Quantum bond vibrations in a C₂₈H₁₆ skeleton with seven six-membered rings

In a Su–Schrieffer–Heeger model without Coulomb terms, 28 π electrons in all, each of spin ½, move on 28 carbon atoms, bonded along 1–2–3–4–5–6–7–8–9–10–11–12–13–14–1, 3–12, 5–10, 8–18–19–20–21–22–23–24–25–16–17–18, 9–15–16, 17–22, 21–28–27–26–23. The one-electron matrix h has −t on each of the 34 bonds, and each t is the coordinate of its own untruncated oscillator, with the potential (t − 1)²/κ and the quantum ω. In units of an unstrained bond's hopping, κ = 0.6 and ω = 0.1. Enclose the ground energy E, counted from the free oscillators' zero-point energy.

Bounds are rounded outwards (lower ones down, upper ones up), and both terms of a bond's energy are rounded so as to lower it. The tables' gaps come from the printed numbers.

At t = 1, det(x + h) = (x − 1)²(x + 1)²(x²⁴ − 32x²² + 444x²⁰ − 3518x¹⁸ + 17645x¹⁶ − 58670x¹⁴ + 131571x¹² − 198340x¹⁰ + 196351x⁸ − 121552x⁶ + 43028x⁴ − 7389x² + 441). The occupied Hückel levels are −2.601, −2.407, −2.137, −1.840, −1.804, −1.474, −1.435, −1.265, −1.133, −1.000, −1.000, −0.847, −0.532, −0.346, which give −39.642. A Lewis structure that doubles 1–14, 2–3, 4–5, 6–7, 8–18, 9–15, 10–11, 12–13, 16–25, 17–22, 19–20, 21–28, 23–24, 26–27, at t = 1.6, gives E ≤ −14·2.6 = −36.4.

At any geometry the electrons' energy is at least −tr|X|, with X = h − μ, and tr|X| ≤ tr(A + XA⁻¹X)/2 for every matrix A > 0. That is quadratic in the t's, so H lies above a set of softened harmonic oscillators. For μ = 0 and a diagonal A, each atom adds −A/2. A bond gains −ct², with c the mean of 1/A on its two atoms, and its ground energy is −c/(1 − κc) + (ω/2)(√(1 − κc) − 1).
A = 2.2, as in McClelland's bound, gives E ≥ −28·1.1 − 34(0.625 + 0.0074) = −52.3016. Better, take A = 2 on the 16 atoms with two bonds and 2.4 on the twelve atoms with three bonds:
eight bonds of type 2–2: c = 1/2, 1 − κc = 7/10, energy −0.7143 − 0.0082
16 bonds of type 2–3: c = 11/24, 1 − κc = 29/40, energy −0.6322 − 0.0075
ten bonds of type 3–3: c = 5/12, 1 − κc = 3/4, energy −0.5556 − 0.0067
So E ≥ −(16·2 + 12·2.4)/2 − 8·0.7225 − 16·0.6397 − 10·0.5623 = −52.0382.

From above, relaxing the bonds to t = 1 + κp, with p the bond order, moves the levels to −3.46, −3.22, −2.87, −2.50, −2.44, −2.02, −1.96, −1.72, −1.53, −1.42, −1.35, −1.13, −0.79, −0.55, at an elastic cost of 7.150. From the unrounded levels, that determinant gives E ≤ −46.760, and mixing in states with one phonon and one electron–hole pair gives E ≤ −46.856 (50 ms). The unrounded levels' HOMO–LUMO gap goes from 0.693 to 1.097. The tables give upper minus lower bound relative to the upper bound's gain over Hückel, here 7.214. The choice A = |X|, with μ at the Fermi level, makes the inequality exact at one geometry. At the relaxed one its diagonal is 1.85, 1.79, 2.15, 1.70, 2.14, 1.77, 1.81, 2.06, 2.10, 2.10, 1.72, 2.14, 1.79, 1.85, 1.71, 2.12, 2.09, 2.08, 1.81, 1.79, 2.14, 2.09, 2.13, 1.79, 1.80, 1.76, 1.87, 1.76. The first two rows are worked above, and each later bound is a separate certificate with a full matrix A.
A | E ≥ | gap
a number | −52.3016 | 75%
by number of bonds | −52.0382 | 72%
|X| with every t ≈ 1.35 | −47.284 | 5.9%
|X| at the relaxed geometry | −47.144 | 4.0%
optimized (20 ms) | −47.139 | 3.9%

At the relaxed geometry the comparison potential touches the true one and is convex, so for classical nuclei that geometry is the global minimum (to 10⁻⁶ in energy). The optimized A leaves frequencies of 0.68 to 0.87 times ω. Against the determinant it loses 0.379, 1.1% of that in the potential's minimum and 98.9% in zero-point energy, while the phonon admixture gains 0.096. Uncertified:
bonds | Hückel p | relaxed t | mean t in the lower bound
1–2 | 0.73 | 1.46 | 1.45
1–14 | 0.59 | 1.33 | 1.34
2–3, 17–22 | 0.54 | 1.31 | 1.31
3–4 | 0.59 | 1.35 | 1.35
3–12 | 0.49 | 1.31 | 1.30
4–5 | 0.62 | 1.39 | 1.38
5–6 | 0.50 | 1.27 | 1.28
5–10, 16–17 | 0.50 | 1.30 | 1.30
6–7 | 0.77 | 1.48 | 1.47
7–8 | 0.52 | 1.29 | 1.29
8–9 | 0.54 | 1.34 | 1.33
8–18 | 0.51 | 1.32 | 1.31
9–10 | 0.44 | 1.25 | 1.25
9–15 | 0.61 | 1.37 | 1.37
10–11 | 0.65 | 1.40 | 1.40
11–12 | 0.58 | 1.35 | 1.35
12–13 | 0.55 | 1.31 | 1.31
13–14 | 0.73 | 1.45 | 1.45
15–16 | 0.61 | 1.38 | 1.37
16–25, 23–24 | 0.50 | 1.28 | 1.28
17–18 | 0.54 | 1.33 | 1.33
18–19 | 0.53 | 1.30 | 1.30
19–20 | 0.76 | 1.48 | 1.47
20–21 | 0.51 | 1.29 | 1.29
21–22, 22–23 | 0.52 | 1.32 | 1.32
21–28 | 0.59 | 1.36 | 1.35
23–26 | 0.60 | 1.37 | 1.36
24–25 | 0.78 | 1.49 | 1.48
26–27 | 0.66 | 1.40 | 1.39
27–28 | 0.67 | 1.41 | 1.40

one change | range of relaxed t | E ≥, relaxed A | E ≥, optimized A | E ≤ | gap
ω = 0.03 | as above | −46.876 | −46.876 | −46.790 | 1.2%
ω = 0.3 | as above | −47.908 | −47.870 | −47.018 | 12%
ω = 0.5 | as above | −48.672 | −48.575 | −47.153 | 19%
ω = 1 | as above | −50.583 | −50.247 | −47.419 | 36%
κ = 0.1 | 1.04 to 1.08 | −40.900 | −40.900 | −40.844 | 4.7%
κ = 0.2 | 1.09 to 1.16 | −42.154 | −42.153 | −42.047 | 4.4%
κ = 0.3 | 1.13 to 1.24 | −43.405 | −43.403 | −43.249 | 4.3%
κ = 1.2 | 1.46 to 2.01 | −54.594 | −54.584 | −54.093 | 3.4%
κ = 1.5 | 1.54 to 2.29 | −58.321 | −58.308 | −57.730 | 3.2%